Relaxation rate of a birth–death process with pairwise autocatalysis

A count n = 0, 1, 2, … rises by one at rate b(n) = 8 + 0.5n(n − 1) (inflow + pairwise autocatalysis) and falls by one at rate d(n) = 0.05n(n − 1)(n − 2) + 12n/(n + 5) (three-body loss + Michaelis–Menten removal). Bound the generator's gap Δ, with no cut-off on n.

Bounds are rounded outwards (lower ones down, upper ones up), and the constant B in Hardy's inequality is rounded up. Percentages come from the printed bounds.

For any observable f, the differences f(n+1) − f(n) decay under a tridiagonal matrix whose row n is −d(n), a(n) = b(n) + d(n+1), −b(n+1). Constants drop out, so its lowest level is Δ. A positive trial vector with successive ratios v(n) gives Chen's Barta-type bound Δ ≥ inf κ(n), κ = a(n) − d(n)/v(n−1) − b(n+1)v(n).
With v = 1, κ = (3n⁴ + 10n³ − 163n² − 690n + 1200)/[20(n + 5)(n + 6)], and runs 2, 3/7, −22/35, −19/15, −23/15, −16/11, −23/22, …. Its least value is at n = 4, and gives no bound.

From π(n+1)/π(n) = b(n)/d(n+1), the equilibrium π runs 0.0010, 0.0041, 0.0095, 0.0178, 0.0299, 0.0465, 0.0668, 0.0877, 0.1052, 0.1151, 0.1151, 0.1056, 0.0893, 0.0700, 0.0510, 0.0347, 0.0221, 0.0133, 0.0075, 0.0040, 0.0021, …, with median 10. Hardy's inequality gives Δ ≥ 1/(4B), where B is the largest product of a tail's probability and the resistance Σ1/(πb) between it and the median. From the unrounded π, the largest on each side are 0.0323 × 10.2 for n ≤ 3 and 0.206 × 0.466 for n ≥ 13. So Δ ≥ 1/(4 × 0.33) ≥ 0.757.

To force κ ≥ x, take p(n) = b(n+1)v(n) from the pivots p(n) = a(n) − x − b(n)d(n)/p(n−1). Long values of b, d and a are shown to five digits, but used unrounded:
n | b | d | a | p at x = 1.86, rounded down | at 1.87, up
0 | 8 | 0 | 10 | 8.14 | 8.13
1 | 8 | 2 | 80/7 | 7.6029 | 7.5906
2 | 9 | 24/7 | 13.8 | 7.8813 | 7.8649
3 | 11 | 4.8 | 263/15 | 8.9739 | 8.95
4 | 14 | 98/15 | 23 | 10.947 | 10.911
5 | 18 | 9 | 336/11 | 13.886 | 13.829
6 | 23 | 138/11 | 40.5 | 17.86 | 17.765
7 | 29 | 17.5 | 3457/65 | 22.909 | 22.748
8 | 36 | 1572/65 | 2412/35 | 29.049 | 28.771
9 | 44 | 1152/35 | 88 | 36.285 | 35.794
10 | 53 | 44 | 110.75 | 44.621 | 43.73
11 | 63 | 57.75 | 2337/17 | 54.073 | 52.403
12 | 74 | 1266/17 | 2527/15 | 64.692 | 61.435
13 | 86 | 1417/15 | 19384/95 | 76.6 | 69.933
14 | 99 | 11214/95 | 244.5 | 90.079 | 75.525
15 | 113 | 145.5 | 2031/7 | 105.75 | 70.577
16 | 128 | 1240/7 | 3754/11 | 124.99 | 18.133
17 | 144 | 2346/11 | 398.19 | 150.62 | −1297.3
18 | 161 | 254.19 | 461.2 | 187.63 | –
19 | 179 | 300.2 | 530.6 | – | –
As p(18) ≥ b(19), continue with v = 1. Then κ(19 + j) − 1.86 ≥ (15j⁴ + 1190j³ + 34339j² + 422156j + 1832400)/[100(j + 24)(j + 25)] ≥ 0, so Δ ≥ 1.86. The pivot −1297.3 shows that a finite block has a level at or below 1.87, so Δ ≤ 1.87.

The same two tests, with x optimized:
pivots kept | tail v | Δ ≥ | Δ ≤ | width over the best upper bound | seconds
4 | 1 | none | 3.82 | – | 0.1
7 | 1 | none | 2.49 | – | 0.1
11 | 1 | 1.00 | 2.02 | 55% | 0.1
14 | 1 | 1.785 | 1.905 | 6.4% | 0.1
18 | 1 | 1.8591 | 1.8664 | 0.39% | 0.1
21 | 1 | 1.86173 | 1.86241 | 0.037% | 0.1
25 | 1 | 1.86192 | 1.86195 | 0.0016% | 0.1

So 1.86192 ≤ Δ ≤ 1.86195, a width of 0.0016% of the upper bound. Hardy reaches 41% of that bound. The test function n has ⟨b⟩/Var n ≈ 56.36/11.95, about 2.53 times that bound (uncertified).